A two-dimensional acceptor with heavy–light hole mixing

In effective atomic units H = ½p² + 0.2[(p_x² − p_y²)σ_x + 2p_xp_yσ_y] − 2σ_z − 1/r, with Pauli matrices σ for the two hole subbands. Enclose E, the lowest level with F_z = L_z + σ_z = 0, in the 2D continuum.

Bounds are rounded outwards (lower ones down, upper ones up), and each ε up to which W ≥ 0 is proved is rounded down. Gaps and percentages come from the printed numbers.

The bands' inverse masses are 0.6 and 1.4. At p = 0 the states σ_z = 1, −1 have energies −2 and 2, so the lowest edge is E₀ = −2. The kinetic energy is ½p·Gp for a 4×4 matrix G, whose symmetric choice has eigenvalues 0.2, 1 (×2) and 1.8. The momenta commute, so 0.4iε_abσ_z can be added to G_ab for free, which makes them 0.6 (×3) and 2.2.

The kinetic energy is at least 0.3p², and the sector's lowest Coulomb level has n = 3/2, so E ≥ −1/(2·0.6·1.5²) − 2 ≥ −2.3704. From above, the trial function r e^(−λr) with n, m, spin = 3/2, −1, ↑ has ⟨H⟩ = 0.5λ² − (2/3)λ − 2, and λ = 0.67 gives E ≤ −2.2222.

To prove E ≥ ε, show that H − ε has no negative eigenvalue. For a share t of the kinetic energy, write H − ε = [t(p² + λ²)/2 − 1/r] + W. The bracket is diagonal in the Sturmians, which are Coulomb functions with the common exponent λ and ⟨1/r⟩ = 1. Its entries are tλn − 1, with n = radial nodes + |m| + ½, so only the first few are negative. W is a sum of squares ‖Xψ‖². Projecting each Xψ on a few Sturmians can only lower it, and leaves a finite matrix (Bazley–Fox).

Take t = 0.59, λ = 1.15 and ε = −2.3902, so that W = ½p·(G − 0.59)p + diag(0.0000625, 4.0000625). Drop the last term, which is positive. Let c₁ to c₈ be ψ's coefficients on (n, m, spin) = (3/2, 1, ↓), (3/2, −1, ↑), (5/2, 1, ↓), (5/2, −1, ↑), (7/2, 1, ↓), (7/2, −1, ↑), (9/2, 1, ↓), (9/2, −1, ↑). The bracket is nonnegative on all others, and on these it gives
  0.01775c₁² + 0.01775c₂² + 0.69625c₃² + 0.69625c₄² + 1.37475c₅² + 1.37475c₆² + 2.05325c₇² + 2.05325c₈².
Projected on n ≤ 7/2, the term in p·(G − t)p adds
  0.3533(c₁ + 0.9764c₂ + 0.5755c₃ + 0.5637c₄ − 0.004651c₅ − 0.002573c₇)²
  + 0.01648(c₂ + 0.03934c₃ + 0.5371c₄ + 0.09737c₅ − 0.09972c₆ + 0.05387c₇ − 0.05517c₈)²
  + 0.4699(c₃ + 0.9789c₄ + 0.7012c₅ + 0.6923c₆ − 0.004546c₇ + 7.611e-5 c₈)²
  + 0.01962(c₄ + 0.1400c₅ + 0.5642c₆ + 0.1084c₇ − 0.1107c₈)²
  + 0.5841(c₅ + 0.9852c₆ + (√15/5)c₇ + 0.7632c₈)²
  + 0.01712(c₆ + (√15/5)c₈)²
  + 0.2329(c₇ + (80/81)c₈)²
  + 0.005715(c₈)².
The sum has the diagonal 0.371, 0.371, 1.28, 1.28, 2.19, 2.19, 2.64, 2.64. Eliminating c₈ down to c₁ gives the pivots 2.64, 2.51, 2.07, 1.84, 1.21, 1.00, 0.323, 0.050. With no negative pivots, E ≥ −2.3902.

Now every square is projected on n ≤ N + 1. The upper bound is Rayleigh–Ritz's on n ≤ N, with its own λ, and both are checked in interval arithmetic.
N | functions | λ | t | lower | upper | gap/binding | seconds, given λ
3/2 | 2 | 0.9 | 0.56 | −2.2306 | −2.2240 | 0.029 | 0.04
5/2 | 4 | 0.85 | 0.59 | −2.22868 | −2.2266 | 0.0091 | 0.04
7/2 | 6 | 0.85 | 0.598 | −2.22791 | −2.22741 | 0.0022 | 0.04
11/2 | 10 | 0.85 | 0.598 | −2.227706 | −2.227668 | 1.7e-4 | 0.04
15/2 | 14 | 0.85 | 0.599 | −2.2276845 | −2.2276807 | 1.7e-5 | 0.04
21/2 | 20 | 0.85 | 0.599 | −2.22768196 | −2.227681724 | 1.0e-6 | 0.04
29/2 | 28 | 0.85 | 0.599 | −2.227681774 | −2.227681727 | 2.1e-7 | 0.05
The binding energy obeys 0.227681727 ≤ E₀ − E ≤ 0.227681774, and relative gaps use its lower end. The earlier lower bounds fall short of the best upper one by 63% (heaviest mass) and 71% (the worked projection).

At N = 15/2 and λ = 0.85, a small t leaves more Sturmians with tλn < 1, and a large t makes W ≥ 0 fail sooner:
t | 1/(tλ) | W ≥ 0 is proved up to ε = | lower
0.06 | 19.6 | −2.0217 | none found
0.1 | 11.8 | −2.0362 | none found
0.3 | 3.92 | −2.1084 | −2.22787
0.59 | 1.99 | −2.2132 | −2.2276882
0.599 | 1.96 | −2.2164 | −2.2276845

The best Ritz function's moments (uncertified), with the first trial's in brackets, are ⟨1/r⟩ ≈ 0.466 (0.447), ⟨r⟩ ≈ 2.90 (2.99), ⟨p²⟩ ≈ 0.490 (0.449) and ⟨σ_z⟩ ≈ 0.997 (1.00).

Varying the coefficient of −σ_z:
coefficient of −σ_z | E₀ | binding at least | at most
0 | 0 | 0.37037 | 0.37038
1 | −1 | 0.23292 | 0.23295
2 | −2 | 0.22768 | 0.22769
4 | −4 | 0.22500 | 0.22502
8 | −8 | 0.22363 | 0.22365

The sector's lowest level of H + gσ_z is concave in g, and its slope is the mean ⟨σ_z⟩. So the chords between lower bounds at ±g and E ≤ −2.227681727 enclose that mean.
g | lower at g | lower at −g | mean ≥ | ≤
0.6 | −1.629942039 | −2.826453990 | 0.9962 | 0.9980
0.06 | −2.167845692 | −2.287527677 | 0.99726 | 0.99744
0.006 | −2.221697729 | −2.233666324 | 0.997333 | 0.997433